Density-matrix bounds for HNS as the N–S bond stretches, (10e, 8o)

The model geometry is Cs, with these bond lengths in Å: N–S 1.57; N–H 1.03. Angle: H–N–S 109°. From there N–S is set to r = 1.3, 1.57, 1.9, 2.3, 2.7, 3.1 and 3.9 Å, the pieces moving rigidly. At each point H is the Coulomb Hamiltonian of 10 electrons in the 8 natural orbitals of a ¹A′ CASSCF/cc-pVDZ solution, with 7 inner orbitals (6 a′, 1 a″) kept full. This finite model is defined by its integrals in double precision, and its lower bounds say nothing about the continuum.

Orbitals at 1.57 Å (Cs labels; main atomic weights):
1 (a′): mainly s; S 3s 74%, N 2s 20%
2 (a′): mixed; N 2s 52%, N 2p 22%
3 (a′): σ(N–H); N 2p 58%, H 1s 34%
4 (a′): σ(N–S); N 2p 55%, S 3p 41%
5 (a″): π(N–S); S 3p 50%, N 2p 49%
6 (a″): π*(N–S); N 2p 50%, S 3p 49%
7 (a′): σ*(N–S); S 3p 46%, N 2p 29%
8 (a′): σ*(N–H); H 1s 56%, N 2p 27%

E(r) is H's lowest singlet eigenvalue, in millihartree (mEh) from −452.480 hartree. The correlation energy will mean its depth below the restricted Hartree–Fock solution of H that is reached from Φ, the closed-shell determinant of these orbitals with most weight in that state. How do the lower bounds hold up along this path, and do MP2 or coupled cluster fall below them?

Energy bounds are rounded outwards (lower ones down, upper ones up), and MP2, CCSD and CCSD(T) energies towards E. The bounds' gaps, and the percentages that follow, come from the printed numbers.

⟨H⟩ is linear in the one- and two-electron density matrices (the moments), so its minimum under conditions that every state obeys is a lower bound, here certified in interval arithmetic. The minimizing moments are called the optimum. With annihilators a, occupations n = a†a and their total N, ⟨B†B⟩ ≥ 0 for any linear combination B of monomials aa (D), a†a† (Q) or a†a (G). For aaa (T1) or a†aa (T2), the three-electron terms cancel in ⟨B†B + BB†⟩ ≥ 0. The moments are spin-invariant, and obey the sum rules ⟨X(N − 10)⟩ = ⟨XS_z⟩ = 0 for X = 1 or a†a.

Full CI gives the trial state Ψ (¹A′), which is numerically exact, so the gaps below are the lower bounds' own slack.
r | natural occupations | weight of Φ | correlation energy | E ≤
1.3 Å | 2.00 2.00 1.98 1.98 1.95 0.05 0.02 0.02 | 0.95 | 86.3 | 13.467
1.57 Å | 2.00 1.99 1.98 1.97 1.90 0.11 0.03 0.02 | 0.92 | 114 | −114.523
1.9 Å | 2.00 1.99 1.97 1.92 1.76 0.24 0.08 0.03 | 0.84 | 159 | −85.110
2.3 Å | 2.00 1.99 1.97 1.76 1.45 0.55 0.25 0.03 | 0.63 | 191 | −29.488
2.7 Å | 2.00 2.00 1.97 1.45 1.16 0.84 0.55 0.03 | 0.39 | 196 | −7.427
3.1 Å | 2.00 2.00 1.98 1.24 1.06 0.94 0.76 0.03 | 0.27 | 202 | −1.659
3.9 Å | 2.00 2.00 1.98 1.06 1.01 0.99 0.94 0.03 | 0.20 | 211 | 0.935

Lower bounds, with each gap as a share of the correlation energy:
r | DQ | DQG | DQG+T1 | DQG+T1+T2
1.3 Å | −312 (377%) | 6.50 (8.1%) | 9.62 (4.5%) | 13.228 (0.28%)
1.57 Å | −542 (375%) | −125.09 (9.3%) | −120.62 (5.3%) | −115.034 (0.45%)
1.9 Å | −667 (366%) | −101.06 (10%) | −94.66 (6.0%) | −86.307 (0.75%)
2.3 Å | −757 (381%) | −44.92 (8.1%) | −38.06 (4.5%) | −31.078 (0.83%)
2.7 Å | −811 (410%) | −18.72 (5.8%) | −11.65 (2.2%) | −8.065 (0.33%)
3.1 Å | −857 (423%) | −9.42 (3.8%) | −3.602 (0.96%) | −1.852 (0.096%)
3.9 Å | −930 (441%) | −4.06 (2.4%) | 0.247 (0.33%) | 0.896 (0.018%)
mean seconds | 0.2 | 0.4 | 0.7 | 6.4

Next is the DQG optimum, uncertified. An eigenvalue is the least value of a condition's mean square over B with coefficients of norm 1 (– if above −10⁻⁵).
r | DQG gap | largest difference from Ψ's occupations | T1 eigenvalue | T2 eigenvalue | gap closed by T1
1.3 Å | 6.967 | 0.0090 | −0.0037 | −0.0049 | 45%
1.57 Å | 10.567 | 0.020 | −0.0049 | −0.0075 | 42%
1.9 Å | 15.95 | 0.027 | −0.011 | −0.022 | 40%
2.3 Å | 15.432 | 0.085 | −0.021 | −0.038 | 44%
2.7 Å | 11.293 | 0.049 | −0.045 | −0.075 | 63%
3.1 Å | 7.761 | 0.060 | −0.052 | −0.089 | 75%
3.9 Å | 4.995 | 0.038 | −0.066 | −0.10 | 86%

At 1.57 Å, Ψ has the leading weights |22222000⟩ 0.919, |22220200⟩ 0.039, |22211110⟩ 0.015 (digits are occupations of that point's natural orbitals, in order). The DQG optimum violates T1, for example on orbitals 3 [σ(N–H)], 4 [σ(N–S)], 7 [σ*(N–S)] and 8 [σ*(N–H)]. Take B₁ = a₇↑a₃↓a₃↑ and B₂ = a₈↓a₄↑a₃↑ (braces are anticommutators).
rounded mean of | Ψ | DQG
{B₁†, B₁} = n₃↑n₃↓n₇↑ + (1−n₃↑)(1−n₃↓)(1−n₇↑) = 1 − n₃↑ − n₃↓ − n₇↑ + n₃↑n₃↓ + n₃↑n₇↑ + n₃↓n₇↑ | 0.0236 | 0.0248
{B₂†, B₂} = n₃↑n₄↑n₈↓ + (1−n₃↑)(1−n₄↑)(1−n₈↓) | 0.0025 | 0.0003
{B₁†, B₂} = [n₃↑ + (1−n₃↑)]a†₃↓a†₇↑a₈↓a₄↑ = a†₃↓a†₇↑a₈↓a₄↑ | −0.0059 | −0.0061
In the last column the cross term's size exceeds the Cauchy–Schwarz limit √(0.0248×0.0003) = 0.0027. For B = B₁ + 3B₂, ⟨B†B + BB†⟩ = 0.0248 + 9×0.0003 − 6×0.0061 = −0.0091, against 0.0107 in Ψ. Alone, this 2×2 block gives E ≥ −125.03, closing 0.6% of the gap.

That optimum also violates T2, for example on orbitals 4 [σ(N–S)], 6 [π*(N–S)] and 7 [σ*(N–S)]. For B = a†₆↓a₇↑a₄↑, {B†, B} = n₄↑(1−n₆↓)n₇↑ + (1−n₄↑)n₆↓(1−n₇↑) = n₆↓ − n₄↑n₆↓ + n₄↑n₇↑ − n₆↓n₇↑ has the mean 0.0018 in Ψ, but −0.0015 in that optimum. Alone, this inequality gives E ≥ −125.06, closing 0.3% of the gap.

At 1.9 Å, where the DQG gap is largest in mEh, Ψ has the leading weights |22222000⟩ 0.836, |22220200⟩ 0.093, |22211110⟩ 0.027. The DQG optimum violates T1, for example on orbitals 4 [σ(N–S)], 5 [π(N–S)], 6 [π*(N–S)] and 7 [σ*(N–S)]. Take B₁ = a₆↓a₆↑a₄↑ and B₂ = a₇↑a₆↑a₅↓.
rounded mean of | Ψ | DQG
{B₁†, B₁} = n₄↑n₆↑n₆↓ + (1−n₄↑)(1−n₆↑)(1−n₆↓) = 1 − n₄↑ − n₆↑ − n₆↓ + n₄↑n₆↑ + n₄↑n₆↓ + n₆↑n₆↓ | 0.114 | 0.131
{B₂†, B₂} = n₅↓n₆↑n₇↑ + (1−n₅↓)(1−n₆↑)(1−n₇↑) | 0.006 | 0.002
{B₁†, B₂} = [n₆↑ + (1−n₆↑)]a†₄↑a†₆↓a₇↑a₅↓ = a†₄↑a†₆↓a₇↑a₅↓ | 0.022 | 0.030
In the last column the cross term's size exceeds the Cauchy–Schwarz limit √(0.131×0.002) = 0.016. For B = B₁ − 3B₂, ⟨B†B + BB†⟩ = 0.131 + 9×0.002 − 6×0.030 = −0.031, against 0.036 in Ψ. Alone, this 2×2 block gives E ≥ −100.79, closing 1.7% of the gap.

That optimum also violates T2, for example on orbitals 4 [σ(N–S)], 5 [π(N–S)], 6 [π*(N–S)] and 7 [σ*(N–S)]. Take B₁ = a†₇↓a₆↓a₆↑ and B₂ = a†₄↓a₆↓a₅↑.
rounded mean of | Ψ | DQG
{B₁†, B₁} = n₆↑n₆↓(1−n₇↓) + (1−n₆↑)(1−n₆↓)n₇↓ = n₇↓ + n₆↑n₆↓ − n₆↑n₇↓ − n₆↓n₇↓ | 0.116 | 0.128
{B₂†, B₂} = (1−n₄↓)n₅↑n₆↓ + n₄↓(1−n₅↑)(1−n₆↓) | 0.007 | 0.001
{B₁†, B₂} = [n₆↓ + (1−n₆↓)]a†₄↓a†₆↑a₇↓a₅↑ = a†₄↓a†₆↑a₇↓a₅↑ | 0.022 | 0.030
In the last column the cross term's size exceeds the Cauchy–Schwarz limit √(0.128×0.001) = 0.011. For B = B₁ − 3B₂, ⟨B†B + BB†⟩ = 0.128 + 9×0.001 − 6×0.030 = −0.043, against 0.047 in Ψ. Alone, this 2×2 block gives E ≥ −100.82, closing 1.5% of the gap.

At 3.9 Å, Ψ has the leading weights |22211110⟩ 0.244, |22222000⟩ 0.203, |22220200⟩ 0.197. The DQG optimum violates T1, for example on orbitals 4 [σ(N–S)], 5 [π(N–S)], 6 [π*(N–S)] and 7 [σ*(N–S)]. Take B₁ = a₆↓a₆↑a₄↑ and B₂ = a₇↓a₆↑a₅↑.
rounded mean of | Ψ | DQG
{B₁†, B₁} = n₄↑n₆↑n₆↓ + (1−n₄↑)(1−n₆↑)(1−n₆↓) = 1 − n₄↑ − n₆↑ − n₆↓ + n₄↑n₆↑ + n₄↑n₆↓ + n₆↑n₆↓ | 0.375 | 0.501
{B₂†, B₂} = n₅↑n₆↑n₇↓ + (1−n₅↑)(1−n₆↑)(1−n₇↓) | 0.165 | 0.020
{B₁†, B₂} = [n₆↑ + (1−n₆↑)]a†₄↑a†₆↓a₇↓a₅↑ = a†₄↑a†₆↓a₇↓a₅↑ | −0.248 | −0.186
In the last column the cross term's size exceeds the Cauchy–Schwarz limit √(0.501×0.020) = 0.100. For B = B₁ + 2B₂, ⟨B†B + BB†⟩ = 0.501 + 4×0.020 − 4×0.186 = −0.163, against 0.043 in Ψ. Alone, this 2×2 block, the better of two tried, gives E ≥ −4.02, closing 0.8% of the gap.

MP2, CCSD (iterated from the CISD amplitudes) and CCSD(T) are floating-point values for the same H, on the restricted Hartree–Fock solution that Φ relaxes to. A value below a lower bound is marked with the first rung that shows it. A – means that the method was not run, the reference being too poor, or did not converge. Unmarked values lie above E.
r | HOMO–LUMO gap (hartree) | MP2 | CCSD | CCSD(T)
1.3 Å | 0.72 | 25.7 | 14.14 | 13.79
1.57 Å | 0.57 | −99.5 | −112.78 | −113.64
1.9 Å | 0.40 | −64.2 | −79.6 | −83.26
2.3 Å | 0.36 | 107.7 | −12.5 | −102.0 < DQG
2.7 Å | 0.37 | 153.3 | – | –
3.1 Å | 0.36 | 168.4 | – | –
3.9 Å | 0.35 | 180.9 | – | –
CCSD(T) is below this H's exact energy at 2.3 Å, by at least −31.078 − (−102.0) = 70.922 mEh (37% of the correlation energy).

One point's lower bound and another's upper bound enclose E(3.9 Å) − E(1.57 Å), which the trial energies put at 115.458.
conditions | at least | at most | width over that
DQG | −4.06 − (−114.523) = 110.463 | 0.935 − (−125.09) = 126.025 | 13%
DQG+T1 | 0.247 − (−114.523) = 114.77 | 0.935 − (−120.62) = 121.555 | 5.9%
DQG+T1+T2 | 0.896 − (−114.523) = 115.419 | 0.935 − (−115.034) = 115.969 | 0.48%
DQG proves that 1.57 Å is the lowest of these points in this orbital space, whereas DQ cannot rule out 1.3 Å, 1.9 Å, 2.3 Å, 2.7 Å, 3.1 Å or 3.9 Å.